⁶⁸Se in Elliott's model with pairing: Casimir bounds

⁶⁸Se is modelled as 14 protons and 14 neutrons in the pf shell, a finite basis of ten oscillator orbitals, outside ⁴⁰Ca. In MeV,
H = −0.02 Q·Q − 0.2 P,
where Q = Σ √(16π/5) r²Y₂ is Elliott's quadrupole operator within the shell (oscillator length 1), and P is isovector pairing, which has the eigenvalue 10 on one fully coherent L = S = 0 pair. Bound the ground-state energy E.

After allowing for any numerical error, bounds are rounded outwards (lower ones down, upper ones up). Gaps come from the printed numbers.

E is at least the sum of the terms' separate minima, which group theory bounds. Q·Q = 4C − 3L(L + 1) ≤ 4C, with the SU(3) Casimir C = λ² + μ² + λμ + 3λ + 3μ. The orbital symmetry is a Young diagram of 28 boxes, with at most four columns (for the four spin–isospin states). Its greatest C comes from giving its rows to orbitals (n_z, n_x, n_y) in an extreme order, with λ = Σ(n_z − n_x) and μ = Σ(n_x − n_y). For [4 4 4 4 4 4 4],
4·(3,0,0) + 4·(2,1,0) + 4·(1,2,0) + 4·(2,0,1) + 4·(0,3,0) + 4·(1,1,1) + 4·(0,2,1) = (36, 36, 12), so (λ, μ) = (0, 24) and C = 648.
Another order gives 4·(3,0,0) + 4·(2,1,0) + 4·(2,0,1) + 4·(1,2,0) + 4·(1,1,1) + 4·(1,0,2) + 4·(0,3,0) = (40, 28, 16), so (λ, μ) = (12, 12) and C = 504.
The best eight of the 32 diagrams are:
diagram | quanta | (λ, μ) | C | −0.08 C
[4 4 4 4 4 4 4] | (36, 36, 12) | (0, 24) | 648 | −51.84
[4 4 4 4 4 4 3 1] | 4·(3,0,0) + 4·(2,1,0) + 4·(1,2,0) + 4·(2,0,1) + 4·(0,3,0) + 4·(1,1,1) + 3·(0,2,1) + (1,0,2) = (37, 34, 13) | (3, 21) | 585 | −46.8
[4 4 4 4 4 4 2 2] | 4·(3,0,0) + 4·(2,1,0) + 4·(2,0,1) + 4·(1,2,0) + 4·(1,1,1) + 4·(0,3,0) + 2·(1,0,2) + 2·(0,2,1) = (38, 32, 14) | (6, 18) | 540 | −43.2
[4 4 4 4 4 4 2 1 1] | 4·(3,0,0) + 4·(2,1,0) + 4·(1,2,0) + 4·(2,0,1) + 4·(0,3,0) + 4·(1,1,1) + 2·(0,2,1) + (1,0,2) + (0,1,2) = (37, 33, 14) | (4, 19) | 522 | −41.76
[4 4 4 4 4 3 3 2] | 4·(3,0,0) + 4·(2,1,0) + 4·(1,2,0) + 4·(2,0,1) + 4·(0,3,0) + 3·(1,1,1) + 3·(0,2,1) + 2·(1,0,2) = (37, 33, 14) | (4, 19) | 522 | −41.76
[4 4 4 4 4 3 3 1 1] | 4·(3,0,0) + 4·(2,1,0) + 4·(1,2,0) + 4·(2,0,1) + 4·(0,3,0) + 3·(1,1,1) + 3·(0,2,1) + (1,0,2) + (0,1,2) = (36, 34, 14) | (2, 20) | 510 | −40.8
[4 4 4 4 4 3 2 2 1] | 4·(3,0,0) + 4·(2,1,0) + 4·(1,2,0) + 4·(2,0,1) + 4·(0,3,0) + 3·(1,1,1) + 2·(0,2,1) + 2·(1,0,2) + (0,1,2) = (37, 32, 15) | (5, 17) | 465 | −37.2
[4 4 4 4 3 3 3 3] | 4·(3,0,0) + 4·(2,1,0) + 4·(1,2,0) + 4·(0,3,0) + 3·(2,0,1) + 3·(1,1,1) + 3·(0,2,1) + 3·(1,0,2) = (36, 33, 15) | (3, 18) | 450 | −36

The SO(5) quasi-spin Casimir gives P = (28 − v)(18 − v)/8 + [t(t + 1) − T(T + 1)]/2, when v nucleons of isospin t are unpaired. For T ≥ 0, its greatest values are 63 at (v, t, T) = (0, 0, 0), 60 at (0, 0, 2), 53 at (0, 0, 4), 53 at (2, 1, 0) and 52 at (2, 1, 1). Together, E ≥ −51.84 − 0.2·63 = −64.44 MeV.

The density-matrix conditions DQG (⟨O†O⟩ ≥ 0 for O quadratic in the nucleon operators) and T1, T2 (⟨O†O + OO†⟩ ≥ 0 for cubic O) treat the terms together. The caps Q·Q ≤ 2592 and P ≤ 63 can be added to them. Gaps to the best upper bound are shares of the quadrupole energy's cap, 51.84 MeV, and the relaxations' means are uncertified.
method | bound | gap | ⟨Q·Q⟩ | ⟨P⟩ | time
separate minima | ≥ −64.44 | 22% | – | – | –
DQG | ≥ −76.27 | 44% | 3303.97 | 50.91 | 0.2 s
DQG, caps | ≥ −64.44 | 22% | 2592.00 | 63.00 | 0.3 s
DQG, T1, T2 | ≥ −59.39 | 12% | 2623.72 | 34.56 | 28 s
DQG, T1, T2, caps | ≥ −59.20 | 11% | 2592.00 | 36.77 | 28 s
Hartree–Fock | ≤ −53.24 | – | 2452.13 | 21.00 | 0.2 s

The DQG optimum exceeds Q·Q's cap by 711.97. Adding one cap alone raises its bound to −64.45 for Q·Q, and the other changes nothing to these digits. With T1 and T2, the optimum exceeds Q·Q's cap by 31.72. In the best trial state, the terms fall short of their caps by 0.02·(2592 − 2452.13) ≈ 2.80 MeV (Q·Q) and 0.2·(63 − 21.00) ≈ 8.40 MeV (P). In all, −59.20 ≤ E ≤ −53.24 MeV, with the lower bound from the row for DQG, T1, T2 and caps, whose own certificate isn't printed. Since no other term can pass its cap, the ground state has ⟨Q·Q⟩ ≥ (53.24 − 0.2·63)/0.02 ≥ 2032.